A particle in a polyiamond of 20 triangles

·· ·· ·· ▲A ·· ·· ·· ··
·· ·· ▲B ▼C ▲D ▼E ▲F ··
▼G ▲H ▼I ▲J ▼K ▲L ▼M ▲N
·· ·· ▲O ▼P ▲Q ▼R ▲S ▼T

These equilateral triangles of side 1 are joined along their common edges. Bound the lowest eigenvalue λ₁ of the continuum −∇² with hard walls. How fast do the bounds converge?

Bounds are rounded outwards (lower ones down, upper ones up), and the tabulated levels μ are rounded down. Gaps and errors come from the printed numbers.

The area is 5√3, so Faber–Krahn gives λ₁ ≥ 2.097. Along the three lattice directions, chord lengths ℓ are at most (4, 4, 3) in K and L; (4, 3, 3) in C, D, I, J, M and R; (3, 3, 3) in B, E, F, P and Q. Each chord costs at least π²/ℓ², |∇ψ|² is 2/3 of the three squared derivatives' sum, and no triangle, listed or not, has a smaller Σ1/ℓ² than the first, so λ₁ ≥ (2π²/3)(1/16 + 1/16 + 1/9) ≥ 1.553.

Crouzeix–Raviart functions are linear on each triangle and match only at edge midpoints. Their lowest level μ obeys μu = 16u − 4s, where s sums u over the other edges of an edge's two triangles. By Collatz–Wielandt, the largest s/u for any positive u on the 23 inner edges bounds μ from below:

edge | u | s | s/u ≤
AC | 29 | 38 + 59 = 97 | 3.345
BC | 38 | 29 + 42 + 59 = 130 | 3.422
BI | 42 | 38 + 36 + 70 = 144 | 3.429
CD | 59 | 29 + 38 + 50 + 86 = 203 | 3.441
DE | 50 | 59 + 86 + 26 = 171 | 3.420
DK | 86 | 59 + 50 + 93 + 94 = 296 | 3.442
EF | 26 | 50 + 39 = 89 | 3.424
FM | 39 | 26 + 71 + 37 = 134 | 3.436
GH | 11 | 36 | 3.273
HI | 36 | 42 + 11 + 70 = 123 | 3.417
IJ | 70 | 42 + 36 + 93 + 70 = 241 | 3.443
JK | 93 | 86 + 70 + 70 + 94 = 320 | 3.441
JP | 70 | 70 + 93 + 33 + 43 = 239 | 3.415
KL | 94 | 86 + 93 + 71 + 73 = 323 | 3.437
LM | 71 | 39 + 94 + 73 + 37 = 243 | 3.423
LR | 73 | 94 + 71 + 45 + 39 = 249 | 3.411
MN | 37 | 39 + 71 + 16 = 126 | 3.406
NT | 16 | 37 + 16 = 53 | 3.313
OP | 33 | 70 + 43 = 113 | 3.425
PQ | 43 | 70 + 33 + 45 = 148 | 3.442
QR | 45 | 73 + 43 + 39 = 155 | 3.445
RS | 39 | 73 + 45 + 16 = 134 | 3.436
ST | 16 | 16 + 39 = 55 | 3.438

So μ ≥ 16 − 4×31/9 = 20/9, from QR. Liu's bound 1/λ₁ ≤ 1/μ + (0.1893h)² allows for what such functions miss on triangles of side h. With h = 1 it gives λ₁ ≥ 2.058. From above, take a continuous piecewise linear ψ with these values on the lattice with h = 1/2, where dots lie on the wall:

                 ·
               ·   ·
             ·   3   ·   ·   ·
           ·   6   9   9   6   ·
 ·   ·   ·   6  12  15  14   8   ·
   ·   1   3   9  15  17  14   7   ·
     ·   ·   ·  10  14  14  10   4   ·
           ·   3   7   8   7   4   ·
         ·   ·   ·   ·   ·   ·   ·

With Σψ² = 2553 and Σψψ′ = 6433 over neighbouring pairs, λ₁ ≤ 32(7659 − 6433)/(7659 + 6433) ≤ 2.784. On finer meshes, the same two methods give:

h | edges | μ | lower | upper | gap/upper | time
1/2 | 106 | 2.4752 | 2.4215 | 2.7768 | 13% | 8 ms
1/4 | 452 | 2.54624 | 2.5318 | 2.6485 | 4.4% | 10 ms
1/8 | 1864 | 2.5722499 | 2.56855 | 2.60895 | 1.5% | 40 ms
1/16 | 7568 | 2.582027 | 2.58109 | 2.59589 | 0.57% | 0.3 s (also bounding λ₂ to λ₅)

Given λ₂ ≥ 5.63 from the last mesh, Lehmann–Goerisch with 1593 quartic functions narrows this to 2.588388 ≤ λ₁ ≤ 2.588442.

Against λ₁ ≈ 2.58842, halving h divides the lower bound's error by 2.95, 2.85 and 2.71 in turn, and the upper bound's by 3.14, 2.93 and 2.75. The widest corner is 300°, where ψ grows as r^(3/5), so the factor should tend to 2^(6/5) = 2.30 rather than 4.